The Hartree–Fock weight in phosphine oxide, from energy moments

Phosphine oxide, H₃PO, has P–O in that order along the threefold axis z, and one H in the yz plane. It has P–H = 1.43 Å, P–O = 1.49 Å and ∠HPO = 118°. Ĥ is the Coulomb Hamiltonian of 6 electrons (20 more are frozen) in 9 orbitals: 7a₁² 3e⁴ of Hartree–Fock (RHF) in cc-pVDZ, and the span of their 6 most occupied MP2 natural virtuals. Its rounded integrals define a finite-basis problem, not the continuum one. Energies are in mEh, with totals counted from E(RHF) = −417.321 Eh. The Fock levels are 7a₁ −554 (74% on O), 3e −434 (76% on O), 4e 711, 8a₁ 780, 9a₁ 1693 and 5e 1974. Percentages are uncertified weights of orbitals on sets of like atoms and, below, of vectors in excitations i → a of the RHF determinant (only the largest are listed).

ψ is the lowest of 1292 ¹A′ states (in Cs), with energy E₀. Bound w = |⟨Φ|ψ⟩|², for the RHF determinant Φ, from its Lanczos coefficients a_k (diagonal) and b_k, which encode its energy moments, and a sharp floor under the second level. Bounds are rounded outwards. Widths are taken from the printed bounds; other table entries, intermediate steps and diagnostics use unrounded values.

As exceptions, (V/D)², the share of the variance and the share of the slack come from the printed numbers.

The second ¹A′ level (98% 3e → 4e), rounded down, is β = 665. A verified Cholesky factorization of Ĥ − β plus a rank-one term proves that only ψ lies below it (this step needs the whole matrix, and is not timed below). So w is Φ's whole weight below 665. These are the heaviest excitations in ψ, each with the norm V and mean energy D of its part of ĤΦ, and the first-order weight (V/D)² (all uncertified):
excitation | coupling V | energy D | (V/D)² | weight in ψ
3e² → 4e² | 266 | 1965 | 0.018 | 0.013
7a₁ 3e → 4e 8a₁ | 295 | 2149 | 0.019 | 0.012
7a₁² → 8a₁² | 148 | 1865 | 0.0063 | 0.0036
7a₁ 3e → 9a₁ 5e | 180 | 4017 | 0.0020 | 0.0017
3e² → 5e² | 157 | 4156 | 0.0014 | 0.0012

Their V² make up 88% of the variance, b₁² = 517.76². With a₁ = 0, Cantelli's inequality gives w ≥ 665²/(665² + 517.76²) ≈ 0.622. Next, a₂ = 3012.80, so the Ritz values are 1506.4 ∓ √(1506.4² + 517.76²) = −86.50 and 3099.30. As E₀ is below the first, averaging (Ĥ − 3099.30)² in Φ gives w ≤ (517.76² + 3099.30²)/3185.80² ≈ 0.973 (Gauss). For the other side, the pivots of the Lanczos matrix minus β start from d₁ = −665, with d₂ = 3012.80 − 665 + 517.76²/665 = 2750.9. Closing the chain with a* = β + b₂²/d₂ = 665 + 1080.26²/2750.9 = 1089.2 makes β an eigenvalue, with the levels −123.3, 665 and 3560.3 (Gauss–Radau) and the lowest eigenvector (1, −0.2382, 0.2122). No spectrum with these moments has less weight below β (Chebyshev–Markov–Stieltjes), so w ≥ 1/(1 + 0.2382² + 0.2122²) ≈ 0.907.

Repeating this for 7 steps (9 ms to find a_k and b_k), the lowest levels also enclose E₀ (Lehmann, Ritz). The last column uses the uncertified w = 0.96401:
k | a_k | b_k | d_k | a* | E₀ ≥ | E₀ ≤ | w ≥ | w ≤ | width/(1 − w)
1 | 0 | 518 | −665 | 262 | −403.2 | 0 | 0.622 | 1 | 11
2 | 3013 | 1080 | 2751 | 1089 | −123.4 | −86.4 | 0.907 | 0.973 | 1.8
3 | 4101 | 1506 | 3012 | 1418 | −100.0 | −94.7 | 0.953 | 0.966 | 0.36
4 | 6393 | 1932 | 4975 | 1416 | −96.17 | −95.56 | 0.9627 | 0.9645 | 0.050
5 | 4776 | 2864 | 3361 | 3106 | −95.88 | −95.69 | 0.96358 | 0.96420 | 0.017
6 | 6466 | 3060 | 3361 | 3452 | −95.812 | −95.743 | 0.96381 | 0.96407 | 0.0072
7 | 8592 | 2234 | 5140 | 1636 | −95.771 | −95.758 | 0.963972 | 0.964024 | 0.0014

At k = 3, 85% of the slack is in the lower bound, whose spectrum puts 0.018 at 665. The true second level has no weight, and the heaviest excited levels have 0.020 at 2313 (44% 7a₁ 3e → 4e 8a₁), 0.0031 at 2357 (37% 7a₁ 3e² → 4e² 8a₁) and 0.0016 at 4236 (47% 3e² → 5e²), uncertified. Lowering β to 285 or 56 would leave w ≥ 0.927 or 0.791. Knowing E₀ = −95.76 would give Eckart's w ≥ 665/760.76 ≈ 0.874, and Gordon's w ≤ 1/(1 + (95.76/517.76)²) ≈ 0.967, and then [0.9555, 0.9644] at k = 2, [0.9630, 0.9642] at k = 3 and [0.96387, 0.96404] at k = 4.

Varying P–O, with new orbitals each time:
P–O | b₁ | a₂ | b₂ | β | w ≥ (Cantelli) | w at k = 2 | w later | heaviest excitation
1.49 Å | 518 | 3013 | 1080 | 665 | 0.622 | [0.907, 0.973] | [0.9627, 0.9645] at k = 4 | 1.3% 3e² → 4e²
1.70 Å | 540 | 2802 | 1147 | 348 | 0.293 | [0.772, 0.967] | [0.9472, 0.9513] at k = 5 | 1.8% 7a₁ 3e → 8a₁ 4e
2.00 Å | 477 | 2508 | 1025 | 101 | 0.042 | [0.471, 0.968] | [0.9268, 0.9297] at k = 9 | 1.9% 7a₁ 3e → 8a₁ 4e
2.40 Å | 396 | 2501 | 949 | 7 | 0.0003 | [0.160, 0.977] | [0.9161, 0.9182] at k = 11 | 2.1% 3e² → 8a₁²

So w falls at each step from 1.49 Å to 2.40 Å.